Three lower bounds compared for a well between two plateaus

(a) A particle on the line has H = −d²/dx² + V with V = −9 tanh³x + 20 tanh²x + (1/4) tanh x (ħ²/2m = 1). E₀ is its lowest energy. Bound E₀ by a solvable potential, by a factorization and by Temple's inequality.
(b) As in (a), with V = −9 tanh³x + 20 tanh²x + (1/2) tanh x.

Bounds are rounded outwards (lower ones down, upper ones up), and energy variances are rounded up. Gaps, percentages and ratios of misses come from the rounded numbers as printed.

(a) Put t = tanh x ∈ (−1, 1), so that t′ = 1 − t² and V = −9t³ + 20t² + t/4, which tends to 115/4 on the left and 45/4 on the right.

The Rosen–Morse potential V₀ = 12t² − 3t/2 has levels eₙ = 12 − (3 − n)² − (9/16)/(3 − n)² while 3 − n > √3/2, and a continuum from 21/2. Since
  V − V₀ + 1/8 = −9t³ + 8t² + 7t/4 + 1/8 = (t + 1/10)²(631/65 − 9t) + (6/65)(t − 11/20)² ≥ 0
min–max gives E₀ ≥ 47/16 − 1/8 = 45/16.

For real W(x), integrating ‖ψ′ + Wψ‖² by parts gives H = A†A + U, with A = d/dx + W and U = V + W′ − W². As A†A ≥ 0, E₀ ≥ inf U, and a number lies under U if the difference can be written with no negative term. With W = bt³ + at, U = −b²t⁶ − (2ab + 3b)t⁴ − 9t³ + (−a² − a + 3b + 20)t² + t/4 + a, and inf U is largest near a = 3.46 and b = −0.926. For W = 7t/2 − 5t³/4,
  W′ = 15t⁴/4 − 29t²/4 + 7/2 and W² = 25t⁶/16 − 35t⁴/4 + 49t²/4
  U = −25t⁶/16 + 25t⁴/2 − 9t³ + t²/2 + t/4 + 7/2
  U − 10/3 = (t − 1/2)²[(841/176)(t + 33/116)² + t²(1 − t)(25t/16 + 25/8) + 2411t²/704] + (215/3072 − 11t/256) ≥ 0
so E₀ ≥ 10/3 > 3.3333.

Let E₁ be the bottom of the rest of the spectrum. The Rosen–Morse potential V₀ = 63t²/4 − 7t/2 has levels eₙ = 63/4 − (7/2 − n)² − (49/16)/(7/2 − n)² while 7/2 − n > √7/2, and a continuum from 49/4. Since
  V − V₀ + 1 = −9t³ + 17t²/4 + 15t/4 + 1 = (1 − t)[9(t + 19/72)² + 215/576] ≥ 0
min–max gives E₁ ≥ 901/100 − 1 = 801/100 > 8. If E₁ ≥ ρ, then (H − E₀)(H − ρ) ≥ 0, so a state of mean energy η < ρ and variance σ² gives Temple's bounds η − σ²/(ρ − η) ≤ E₀ ≤ η.

For ψ = (1 − 2t/3)φ with φ = e^x·(sech x)^(7/2), (H − 4)ψ = (6t⁴ − 35t³/6 − 23t²/12 + 9t/4 − 1/6)φ. Averaging over the normalized φ², (n + 7)⟨tⁿ⁺¹⟩ = n⟨tⁿ⁻¹⟩ + 2⟨tⁿ⟩, so ⟨t⟩ = 2/7, ⟨t²⟩ = 11/56, ⟨t³⟩ = 3/28, ⟨t⁴⟩ = 9/112, ⟨t⁵⟩ = 3/56, ⟨t⁶⟩ = 19/448, ⟨t⁷⟩ = 1/32 and ⟨t⁸⟩ = 23/896. Then
  ‖ψ‖² = ⟨4t²/9 − 4t/3 + 1⟩ = 11/126 − 8/21 + 1 = 89/126
  (ψ, (H − 4)ψ) = ⟨−4t⁵ + 89t⁴/9 − 41t³/9 − 41t²/12 + 85t/36 − 1/6⟩ = −3/14 + 89/112 − 41/84 − 451/672 + 85/126 − 1/6 = −143/2016
  ‖(H − 4)ψ‖² = ⟨36t⁸ − 70t⁷ + 397t⁶/36 + 1777t⁵/36 − 3539t⁴/144 − 481t³/72 + 821t²/144 − 3t/4 + 1/36⟩ = 207/224 − 35/16 + 7543/16128 + 1777/672 − 3539/1792 − 481/672 + 9031/8064 − 3/14 + 1/36 = 737/8064
so η = 4 + (−143/2016)/(89/126) = 5553/1424 and σ² = (737/8064)/(89/126) − (143/1424)² < 0.12. Thus E₀ ≥ 5553/1424 − 0.12/(8 − 5553/1424) > 3.8703.

So 3.8703 ≤ E₀ ≤ 3.8996, a gap of 0.75% of the zero-point energy (3.89). Numerically (uncertified) E₀ ≈ 3.89052. On the same scale the lower bounds 2.8125, 3.3333 and 3.8703 miss it by 28%, 14% and 0.52%, and the upper by 0.23%. Here Temple's inequality comes 0.55722/0.02022 ≈ 28 times closer than the factorization.

(b) Put t = tanh x ∈ (−1, 1), so that t′ = 1 − t² and V = −9t³ + 20t² + t/2, which tends to 57/2 on the left and 23/2 on the right.

The Rosen–Morse potential V₀ = 12t² − t has levels eₙ = 12 − (3 − n)² − (1/4)/(3 − n)² while 3 − n > √2/2, and a continuum from 11. Since
  V − V₀ + 1/8 = −9t³ + 8t² + 3t/2 + 1/8 = (t + 1/12)²(19/2 − 9t) + (17/288 − t/48) ≥ 0
min–max gives E₀ ≥ 107/36 − 1/8 = 205/72.

With W = kt² + bt + a, U = −k²t⁴ − (2bk + 2k + 9)t³ + (−2ak − b² − b + 20)t² + (−2ab + 2k + 1/2)t + b − a², and inf U is largest near a = −0.168, b = 3.87 and k = −0.931. For W = −23t²/25 + 193t/50 − 17/100,
  W′ = 46t³/25 − 193t²/50 − 46t/25 + 193/50 and W² = 529t⁴/625 − 4439t³/625 + 38031t²/2500 − 3281t/2500 + 289/10000
  U = −529t⁴/625 − 36t³/625 + 2319t²/2500 − 69t/2500 + 38311/10000
  U − 191/50 = (1587/92500)(t − 37/46)² + t²(1 − t)(529t/625 + 113/125) + 149t²/23125 ≥ 0
so E₀ ≥ 191/50 = 3.82.

The Rosen–Morse potential V₀ = 63t²/4 − 7t/2 has levels eₙ = 63/4 − (7/2 − n)² − (49/16)/(7/2 − n)² while 7/2 − n > √7/2, and a continuum from 49/4. Since
  V − V₀ + 3/4 = −9t³ + 17t²/4 + 4t + 3/4 = (1 − t)[9(t + 19/72)² + 71/576] ≥ 0
min–max gives E₁ ≥ 901/100 − 3/4 = 413/50 > 8.

For ψ = φ = e^(x/3) sech⁴x, (H − 35/9)ψ = (19t/6 − 9t³)φ. Averaging over the normalized φ², (n + 8)⟨tⁿ⁺¹⟩ = n⟨tⁿ⁻¹⟩ + (2/3)⟨tⁿ⟩, so ⟨t⟩ = 1/12, ⟨t²⟩ = 19/162, ⟨t³⟩ = 119/4860, ⟨t⁴⟩ = 122/3645 and ⟨t⁶⟩ = 527/39366. Then
  (ψ, (H − 35/9)ψ) = ⟨−9t³ + 19t/6⟩ = −119/540 + 19/72 = 47/1080
  ‖(H − 35/9)ψ‖² = ⟨81t⁶ − 57t⁴ + 361t²/36⟩ = 527/486 − 2318/1215 + 6859/5832 = 10283/29160
so η = 35/9 + 47/1080 = 4247/1080 and σ² = 10283/29160 − (47/1080)² < 0.351. Thus E₀ ≥ 4247/1080 − 0.351/(8 − 4247/1080) > 3.846.

So 3.846 ≤ E₀ ≤ 3.933, a gap of 2.2% of the zero-point energy (3.91). Numerically (uncertified) E₀ ≈ 3.9097. On the same scale the lower bounds 2.847, 3.820 and 3.846 miss it by 27%, 2.3% and 1.6%, and the upper by 0.60%. Here Temple's inequality comes 0.0897/0.0637 ≈ 1.4 times closer than the factorization.